The Hartree–Fock weight in spiropentane, from energy moments

Spiropentane, C₅H₈, has the SMILES C1CC12CC2, whose order numbers its heavy atoms. The conformer taken has these (x, y, z) in Å and their images under x → −x and y → −y: C1 (0.76, 0, 1.27), C3 (0, 0, 0), C4 (0, 0.76, −1.27), H on C1 (1.27, 0.91, 1.58), H on C4 (−0.91, 1.27, −1.58). Ĥ is the Coulomb Hamiltonian of 10 electrons (28 more are frozen) in 8 orbitals: 2a₂² 8a₁² 4b₁² 4b₂² 9a₁² of Hartree–Fock (RHF) in cc-pVDZ, and the span of their 3 most occupied MP2 natural virtuals. Its rounded integrals define a finite-basis problem, not the continuum one. Energies are in mEh, with totals counted from E(RHF) = −193.931 Eh. The Fock levels are 2a₂ −500 (54% on H), 8a₁ −488, 4b₁ −411, 4b₂ −411, 9a₁ −389, 5b₁ 464, 5b₂ 464 and 10a₁ 663. Percentages are uncertified weights of orbitals on atoms (all H together) and, below, of vectors in excitations i → a of the RHF determinant (only the largest are listed).

ψ is the lowest of 318 ¹A₁ states (in C₂v), with energy E₀. Bound w = |⟨Φ|ψ⟩|², for the RHF determinant Φ, from its Lanczos coefficients a_k (diagonal) and b_k, which encode its energy moments, and a sharp floor under the second level. Bounds are rounded outwards. Widths are taken from the printed bounds; other table entries, intermediate steps and diagnostics use unrounded values.

As exceptions, (V/D)², the share of the variance and the share of the slack come from the printed numbers.

The second ¹A₁ level (45% 4b₁ → 5b₁), rounded down, is β = 540. A verified Cholesky factorization of Ĥ − β plus a rank-one term proves that only ψ lies below it (this step needs the whole matrix, and is not timed below). So w is Φ's whole weight below 540. These are the heaviest excitations in ψ, each with the norm V and mean energy D of its part of ĤΦ, and the first-order weight (V/D)² (all uncertified):
excitation | coupling V | energy D | (V/D)² | weight in ψ
8a₁ 9a₁ → 5b₁² | 61 | 1470 | 0.0017 | 0.0027
8a₁ 9a₁ → 5b₂² | 61 | 1470 | 0.0017 | 0.0027
4b₂² → 5b₂² | 62 | 1163 | 0.0028 | 0.0025
4b₁² → 5b₁² | 62 | 1163 | 0.0028 | 0.0025
9a₁² → 5b₂² | 53 | 1258 | 0.0018 | 0.0022

Their V² make up 51% of the variance, b₁² = 187.89². With a₁ = 0, Cantelli's inequality gives w ≥ 540²/(540² + 187.89²) ≈ 0.892. Next, a₂ = 1252.99, so the Ritz values are 626.495 ∓ √(626.495² + 187.89²) = −27.57 and 1280.56. As E₀ is below the first, averaging (Ĥ − 1280.56)² in Φ gives w ≤ (187.89² + 1280.56²)/1308.13² ≈ 0.9790 (Gauss). For the other side, the pivots of the Lanczos matrix minus β start from d₁ = −540, with d₂ = 1252.99 − 540 + 187.89²/540 = 778.4. Closing the chain with a* = β + b₂²/d₂ = 540 + 289.37²/778.4 = 647.6 makes β an eigenvalue, with the levels −30.4, 540 and 1391 (Gauss–Radau) and the lowest eigenvector (1, −0.1620, 0.0691). No spectrum with these moments has less weight below β (Chebyshev–Markov–Stieltjes), so w ≥ 1/(1 + 0.1620² + 0.0691²) ≈ 0.9699.

Repeating this for 5 steps (0.6 ms to find a_k and b_k), the lowest levels also enclose E₀ (Lehmann, Ritz). The last column uses the uncertified w = 0.97708:
k | a_k | b_k | d_k | a* | E₀ ≥ | E₀ ≤ | w ≥ | w ≤ | width/(1 − w)
1 | 0 | 188 | −540 | 475 | −65.4 | 0 | 0.892 | 1 | 4.7
2 | 1253 | 289 | 778 | 648 | −30.5 | −27.5 | 0.9699 | 0.9790 | 0.40
3 | 2189 | 593 | 1542 | 768 | −28.60 | −28.38 | 0.97644 | 0.97732 | 0.038
4 | 2212 | 824 | 1444 | 1010 | −28.482 | −28.452 | 0.97697 | 0.97713 | 0.0070
5 | 2902 | 1039 | 1892 | 1110 | −28.4648 | −28.4601 | 0.977062 | 0.977091 | 0.0013

At k = 3, 73% of the slack is in the lower bound, whose spectrum puts 0.0021 at 540. The true second level has no weight, and the heaviest excited levels have 0.0029 at 1064 (19% 9a₁² → 5b₂²), 0.0070 at 1126 (21% 4b₁ 4b₂ → 5b₁ 5b₂) and 0.0075 at 1231 (21% 8a₁² → 5b₂²), uncertified. Lowering β to 256 or 85 would leave w ≥ 0.9748 or 0.965. Knowing E₀ = −28.46 would give Eckart's w ≥ 540/568.46 ≈ 0.949, and Gordon's w ≤ 1/(1 + (28.46/187.89)²) ≈ 0.978, and then [0.9760, 0.9772] at k = 2, [0.977001, 0.977085] at k = 3 and [0.977067, 0.977080] at k = 4.